LiBe⁶⁺ at a bond length of 0.25: a short moment bootstrap, with its complete proof

An electron moves around two fixed nuclei on the z axis: A, of charge 4, at z = −0.125, and B, of charge 3, at z = 0.125. Its distances are a from A and b from B. E is the ground-state energy. In atomic units, without the constant Coulomb energy between A and B,
  H = −∇²/2 + V, with V = −4/a − 3/b.
A large variational calculation gives a computed E, which guides the searches but is not used in the proofs. The task is to bound E from both sides without a basis set, by a proof that can be checked by hand.

Use the prolate spheroidal coordinates λ = 4(a + b) and μ = 4(a − b), and let p = λ² − μ², so that λ ≥ 1, −1 ≤ μ ≤ 1 and V = 8μ/p − 56λ/p. The lowest state is unique and has no nodes, so it is a function of λ and μ. With Δ = ∇²,
  |∇λ|² = 64(λ² − 1)/p, |∇μ|² = 64(1 − μ²)/p, ∇λ·∇μ = 0, Δλ = 128λ/p, Δμ = −128μ/p.

Let ψ be the lowest state, ⟨X⟩ the mean of X with weight |ψ|², and g = ∇ ln ψ. For any function f, ⟨f(H − E)⟩ = 0, which after integrating by parts reads
  ⟨f|g|²/2 + f(V − E) − Δf/4⟩ = 0.
For any vector field Y, integrating by parts gives
  ⟨Y·g + div Y/2⟩ = 0,
where div(h∇v) = ∇h·∇v + hΔv. Here Y and ∇f must stay bounded near the charges, have no jumps, and grow at most like a power, so that no boundary term is left. The bootstrap keeps a few of these identities, forgets that they come from a wave function, and allows any probability distribution of the configuration and of g that satisfies them. The bound is the lowest energy of any allowed distribution. An identity that this distribution already satisfies can't improve it alone. One that it violates may not either, if other distributions tie with it. To prove a bound, add the identities with multipliers, so that f and Y become sums. Completing the square in g gives
  ⟨f(V − E) − Δf/4 + div Y/2 − |Y|²/(2f)⟩ ≤ 0, provided that f ≥ 0.
So if the function in these brackets is nowhere negative with E₀ in place of E, then (E − E₀)⟨f⟩ ≥ 0, and E ≥ E₀. “Proved” means that this was verified rigorously for all configurations by Bernstein subdivision. Proved bounds are rounded outwards, the window comes from the printed bounds, and its percentage is rounded up. Limits are for ε → 0⁺, and a vanishing probability can still add to a mean that is large there. The distributions are rounded, so they meet even the kept identities only to within about 3% of their terms.

Each round scans a list of 13 simple identities for single additions, taking each f with its matching Y. It also looks for groups, by adding all the identities up to some degree and, if they gain, dropping the least useful in turn. It sets aside additions that gain too little, are numerically doubtful, or would bring more than 6 new identities or 9 in all. Of the rest it keeps the one with the largest estimate of ln(old gap/new gap)/(n + 1), even if another has a better bound. Here n is the number of identities added, and the gap is to the computed E. Any other additions shown are picked afterwards, and only if their bounds are worse and don't nearly tie. The tests on the distributions also come afterwards, and play no part in the choice.

Start with (1) and (2):
  (1) f = 1: ⟨|g|²⟩/2 + 8⟨μ/p⟩ − 56⟨λ/p⟩ − E = 0.
  (2) Y = ∇λ: ⟨∇λ·g⟩ + 64⟨λ/p⟩ = 0.
With f = 1 and Y = ∇λ, E ≥ −32 is proved.
The allowed distribution with the lowest energy is about this one (computed), which no wave function has:
  probability 1 at λ = 1/ε + 1, μ = 0 (far away, in the midplane), with g = −∇λ
  probability 2ε at λ = 1, μ = ε − 1 (at A), with g = −∇λ

Round 1. Some of the candidate identities, tested on this distribution with E = −32:
  (3) Y = ∇μ: ⟨∇μ·g⟩ − 64⟨μ/p⟩ = 0.
    Here the left side is 0 + 64.0 ≈ 64.0.
  (4) f = λ²: ⟨λ²|g|²⟩/2 + 32⟨1/p⟩ − 96⟨λ²/p⟩ − 56⟨λ³/p⟩ + 8⟨λ²μ/p⟩ − E⟨λ²⟩ = 0.
    Here the left side tends to +∞.
  (5) Y = λ²∇λ: ⟨λ²∇λ·g⟩ + 128⟨λ³/p⟩ − 64⟨λ/p⟩ = 0.
    Here the left side tends to −∞.
  (6) Y = μ∇μ: ⟨μ∇μ·g⟩ + 32⟨1/p⟩ − 96⟨μ²/p⟩ = 0.
    Here the left side is 0 + 32.0 − 96.0 ≈ −64.0.
  (7) f = λ: ⟨λ|g|²⟩/2 − 32⟨λ/p⟩ − 56⟨λ²/p⟩ + 8⟨λμ/p⟩ − E⟨λ⟩ = 0.
    Here the left side tends to +∞.
  (8) Y = λ∇λ: ⟨λ∇λ·g⟩ + 96⟨λ²/p⟩ − 32⟨1/p⟩ = 0.
    Here the left side tends to −∞.
Adding identities to those kept so far would give (computed):
  (3): E ≥ −24.5
  (4) and (5): E ≥ −29.5
  (3) and (6): E ≥ −19.2
  (6): E ≥ −20.6
  (7) and (8): E ≥ −29.5
Keep (3) and (6). The optimum is near f = 1 and Y = 0.722∇λ + (0.139 − 0.2μ)∇μ.
The search goes on, and adds identities in two more rounds. A short proof is then sought for each round in turn, from the last back, and this is the latest round that gives one. The best bound proved along the way, by Bernstein subdivision, is E ≥ −18.804, with f = 1 − 0.07μ + 0.005λ² and Y = (0.6704 + 0.035λ − 0.05μ)∇λ + (0.105 − 0.205μ)∇μ.

For a short proof, settle for E₀ = −19.3. Try larger and larger scales for the multipliers, rounding them to whole numbers one at a time and optimizing the rest again. The shortest proof found has f = 80 and Y = 58∇λ + (11 − 16μ)∇μ. Then
  Δf = 0
  div Y = −128(8 − 58λ + 11μ − 24μ²)/p
  |Y|² = 215296(λ² − 1)/p + 64(1 − μ²)(11 − 16μ)²/p
  U = f(V − E₀) − Δf/4 + div Y/2 = 8(193p − 8(8 + 12λ + μ − 24μ²))/p
No term of f is negative, so it remains to show that 2fU ≥ |Y|². Multiply by D = λ² − μ², which is positive:
  2DU = −1024 − 1536λ − 128μ + 3088λ² − 16μ²
  D|Y|² = −207552 − 22528μ + 215296λ² + 8640μ² + 22528μ³ − 16384μ⁴
  N = D(2fU − |Y|²) = 125632 − 122880λ + 12288μ + 31744λ² − 9920μ² − 22528μ³ + 16384μ⁴
Put λ = 1 + w and μ = 1 − 2v, with 0 ≤ v ≤ 1 and w ≥ 0. Then
  N = 30720 + 19200v − 59392w + 83200v² + 31744w² − 344064v³ + 262144v⁴
Rounding each coefficient down gives N ≥ 100Q, where
  Q = 307 + 192v − 594w + 832v² + 317w² − 3450v³ + 2620v⁴
    Its terms come closest to cancelling near v = 0.75, w = 0.94, so try simple squares, including some that are small there, and choose among them by linear programming:
    = 100v²(2 − 3v)² + 3(12 − 13w)²/2 + (1 + 48v)(4 − 7v²)²/4 + 63(1 − w)² + 2(1 − v)³(12 + 36v + 295v²) + w²/2 + 39v⁴/4 + 2v⁵
In the final forms, every term is a product of squares and of factors that are nonnegative in the allowed ranges, so N ≥ 0 everywhere, and E ≥ −19.3.

For an upper bound, try ψ = P exp(−S), with S = αλ and P a polynomial. With the parameters optimized (computed), a constant polynomial gives −18.493.
For one more term in it, 10 candidates are tried. The best, and a few of those that do clearly worse, would give:
  μ: −18.612
  λμ²: −18.535
  λ: −18.497
Keep μ.
The other nine are tried for the next term, and are listed in the same way:
  μ²: −18.672
  λμ: −18.612
  λ: −18.613
  λ²μ²: −18.626
Keep μ².

Take S = 5λ/7 and P = 19 − 3μ + 2μ². By the variational principle E ≤ ⟨WP² + |∇P|²/2⟩/⟨P²⟩, where ⟨X⟩ is now the mean of X with weight exp(−2S). Here
  W = V + ΔS/2 − |∇S|²/2 = 8(100 − 63λ + 49μ − 100λ²)/(49p)
  P² = 361 − 114μ + 85μ² − 12μ³ + 4μ⁴
  |∇P|²/2 = 32(9 − 24μ + 7μ² + 24μ³ − 16μ⁴)/p
The volume element is proportional to λ² − μ², with μ from −1 to 1 and λ from 1 to ∞. Every integrand is then a polynomial times exp(−kλ), and the integrals Aₙ of λⁿ exp(−kλ) obey Aₙ = A₀ + nAₙ₋₁/k.
With the exact means, ⟨P²⟩ ≈ 387.553 and ⟨WP² + |∇P|²/2⟩ ≈ −7235.50, which proves E ≤ −18.669.

Together, −19.3 ≤ E ≤ −18.669, a window of 0.631. The continuum starts at 0, so the state is bound, and the window is at most 3.4% of its binding energy.